Order of two Bloch levels at Γ in a face-centred cubic lattice with space group F4̄3m

A particle in the infinite continuum has H = −∇² + V, with

V = −0.6 C₁ + 0.5 C₂ + 0.1 C₃ + 0.1 C₄
C₁ = cos x cos y cos z
C₂ = sin x sin y sin z
C₃ = cos 2x + cos 2y + cos 2z
C₄ = cos(2x + 2y) + cos(2x − 2y) + cyclic

Lengths are in units of a/2π and energies of (2πħ/a)²/2m, for a cube of side a. Reciprocal vectors G = (h, j, l) have integer entries that are all even or all odd, and |G|² = h² + j² + l².

At Bloch vector k = (0, 0, 0), sector A is even under (x, y, z) → (−y, −x, z), (−z, y, −x) and (z, y, x). Sector B is odd under (z, y, x) and (−z, −y, x). Bound their lowest levels, E_A and E_B, and Δ = E_B − E_A. “+ cyclic” adds the two images, under x → y → z → x, of all the terms before it in its sum.

Bounds and percentage ranges are rounded outwards (lower limits down, upper ones up). Percentages and bounds on Δ come from the printed numbers.

Term by term V ≥ −(0.6×1 + 0.5×1 + 0.1×3 + 0.1×6) = −2, and subdividing the cell proves V ≥ v = −0.424.

Sector A has symmetrized waves of kinetic energy 0, 3, 3, …, of which nine are needed.

function | kinetic energy t | mean square
f₁ = 1 | 0 | 1
f₂ = cos x cos y cos z | 3 | 1/8
f₃ = sin x sin y sin z | 3 | 1/8
f₄ = cos 2x + cos 2y + cos 2z | 4 | 3/2
f₅ = cos(2x + 2y) + cos(2x − 2y) + cyclic | 8 | 3
f₆ = cos 3x cos y cos z + cyclic | 11 | 3/8
f₇ = cos 2x cos 2y cos 2z | 12 | 1/8
f₈ = sin 2x sin 2y sin 2z | 12 | 1/8
f₉ = cos 3x cos 3y cos z + cyclic | 19 | 3/8

C₁f₁ = f₂
C₂f₁ = f₃
C₃f₁ = f₄
C₄f₁ = f₅
Vf₁ = −0.6 f₂ + 0.5 f₃ + 0.1 f₄ + 0.1 f₅
C₁f₂ = (1/8) f₁ + (1/8) f₄ + (1/16) f₅ + (1/8) f₇
C₂f₂ = (1/8) f₈
C₃f₂ = (3/2) f₂ + (1/2) f₆
C₄f₂ = (3/2) f₂ + f₆ + (1/2) f₉
Vf₂ = −0.075 f₁ + 0.3 f₂ − 0.075 f₄ − 0.0375 f₅ + 0.15 f₆ − 0.075 f₇ + 0.0625 f₈ + 0.05 f₉

So f₁ has energy θ = 0, and squared couplings (after normalization) w₂ = 0.6²/8 = 0.045, w₃ = 0.5²/8 = 0.03125, w₄ = 0.1²×(3/2) = 0.015 and w₅ = 0.1²×3 = 0.03. Orthogonal to f₁ and f₂, H ≥ t + v ≥ 3 − 0.424 = 2.576. So E = −0.0322 is a lower bound if the Schur complement of H − E on f₁ and f₂ is nonnegative. Each other function lowers that by at most the product of its couplings over t + v − E, which leaves [[a, b], [b, c]], with
a = 0.0322 − 0.03125/2.6082 − 0.015/3.6082 − 0.03/7.6082 ≥ 0.01211
c = 0.416525 − 0.0084375/3.6082 − (27/6400)/7.6082 − 0.0084375/10.6082 − (61/51200)/11.6082 − 0.0009375/18.6082 ≥ 0.41268
|b| = |−0.075 + 0.01125/3.6082 + 0.01125/7.6082| ≤ 0.07041
As a > 0 and ac ≥ b², E_A ≥ −0.0322. From above, f₁ + u f₂ has energy (−0.15 u + 0.4125 u²)/(1 + 0.125 u²), and u = 0.18 gives E_A ≤ −0.0135.

Sector B starts at t = 4, 8, 11, …, of which 13 are needed.

function | t | mean square
g₁ = cos 2x − cos 2z | 4 | 1
g₂ = cos 2x cos 2y − cos 2y cos 2z | 8 | 1/2
g₃ = cos 3x cos y cos z − cos x cos y cos 3z | 11 | 1/4
g₄ = sin 3x sin y sin z − sin x sin y sin 3z | 11 | 1/4
g₅ = cos 4x − cos 4z | 16 | 1
g₆ = cos 3x cos 3y cos z − cos x cos 3y cos 3z | 19 | 1/4
g₇ = cos 4x cos 2y − cos 2y cos 4z | 20 | 1/2
g₈ = cos 4x cos 2z − cos 2x cos 4z | 20 | 1/2
g₉ = cos 4x cos 2y cos 2z − cos 2x cos 2y cos 4z | 24 | 1/4
g₁₀ = sin 4x sin 2y sin 2z − sin 2x sin 2y sin 4z | 24 | 1/4
g₁₁ = cos 5x cos y cos z − cos x cos y cos 5z | 27 | 1/4
g₁₂ = cos 5x cos 3y cos z − cos x cos 3y cos 5z | 35 | 1/4
g₁₃ = cos 5x cos y cos 3z − cos 3x cos y cos 5z | 35 | 1/4

C₁g₁ = (1/2) g₃
C₂g₁ = (1/2) g₄
C₃g₁ = g₂ + (1/2) g₅
C₄g₁ = −g₁ + g₇ + g₈
Vg₁ = −0.1 g₁ + 0.1 g₂ − 0.3 g₃ + 0.25 g₄ + 0.05 g₅ + 0.1 g₇ + 0.1 g₈
C₁g₃ = (1/8) g₁ + (1/8) g₂ + (1/8) g₅ + (1/8) g₇ + (1/8) g₈ + (1/8) g₉
C₂g₃ = (1/8) g₁₀
C₃g₃ = g₃ + (1/2) g₆ + (1/2) g₁₁
C₄g₃ = (1/2) g₆ + g₁₁ + (1/2) g₁₂ + (1/2) g₁₃
Vg₃ = −0.075 g₁ − 0.075 g₂ + 0.1 g₃ − 0.075 g₅ + 0.1 g₆ − 0.075 g₇ − 0.075 g₈ − 0.075 g₉ + 0.0625 g₁₀ + 0.15 g₁₁ + 0.05 g₁₂ + 0.05 g₁₃

Here θ = 4 − 0.1 = 3.9, and w₂ = 0.1²/2 = 0.005, w₃ = 0.3²/4 = 0.0225, w₄ = 0.25²/4 = 0.015625, w₅ = 0.05² = 0.0025, w₇ = 0.1²/2 = 0.005 and w₈ = 0.1²/2 = 0.005. Keeping g₁ and g₃, with E = 3.8924 below 8 − 0.424:
a = 0.0076 − 0.005/3.6836 − 0.015625/6.6836 − 0.0025/11.6836 − 0.01/15.6836 ≥ 0.00305
c = 1.8019 − 0.0028125/3.6836 − 0.005625/11.6836 − 0.0025/14.6836 − 0.005625/15.6836 − (61/25600)/19.6836 − 0.005625/22.6836 − 0.00125/30.6836 ≥ 1.79971
|b| = |−0.075 + 0.00375/3.6836 + 0.00375/11.6836 + 0.0075/15.6836| ≤ 0.07319
As a > 0 and ac ≥ b², E_B ≥ 3.8924. From above, g₁ + u g₃ has energy (3.9 − 0.15 u + 2.775 u²)/(1 + 0.25 u²), and u = 0.042 gives E_B ≤ 3.8969.

So far 3.9059 ≤ Δ ≤ 3.9291, which already puts A lower. Now let P project on a sector's n functions of least kinetic energy, listed above or not. Ritz's upper bound ignores the rest. Schur's lower bound keeps the couplings to them, but lowers V to −0.424 among them. Aronszajn's lowers W = V + 0.424 ≥ 0 to WP(PWP)⁻¹PW, and also bounds the second level, which Temple's inequality needs.

sector | n | Ritz (upper) | Schur | Aronszajn | Temple | (upper − best lower)/splitting | time
A | 1 | 0.000 | −0.038 | −0.035 | −0.048 | 0.89% | 4 ms
A | 3 | −0.0238 | −0.0309 | −0.0306 | −0.0366 | 0.17% | 5 ms
A | 7 | −0.029923 | −0.029942 | −0.029942 | −0.030010 | 0.00048% | 5 ms
B | 1 | 3.9000 | 3.8920 | 3.8922 | 3.8849 | 0.20% | 4 ms
B | 4 | 3.89343 | 3.89265 | 3.89266 | 3.89062 | 0.020% | 4 ms
B | 10 | 3.8926885 | 3.8926865 | 3.8926865 | 3.8926772 | 5.1×10⁻⁵% | 4 ms

Hence 3.9226095 ≤ Δ ≤ 3.9226305, and A is lower. Among all the levels at this k (uncertified), E_A is band 1 and E_B is shared by bands 10 and 11.

First-order perturbation theory gives Δ = 3.9. Second order gives 0 − 0.07625/3 − 0.015/4 − 0.03/8 ≈ −0.03292 for A, which is provably too low, by about 0.076% of |Δ|. For B it gives 3.9 − 0.005/4 − 0.038125/7 − 0.0025/12 − 0.01/16 ≈ 3.89247, which is provably too low, by 0.0055% to 0.0056% of |Δ|.

Against E_A ≈ −0.029941 (from a more precise calculation), at n = 3 the Ritz value, −0.023872, is 0.006069 too high and the Schur bound, −0.030863, is 0.000922 too low. The omitted part of the state has mean kinetic energy 5.2 and mean potential 0.29 (uncertified), where the bound assumes −0.424. Giving every omitted function the least of their kinetic energies, 4, makes the Schur bound −0.034324, which multiplies its error by 4.8. Using the floor −2 instead makes the Schur bound −0.034742, which multiplies its error by 5.2.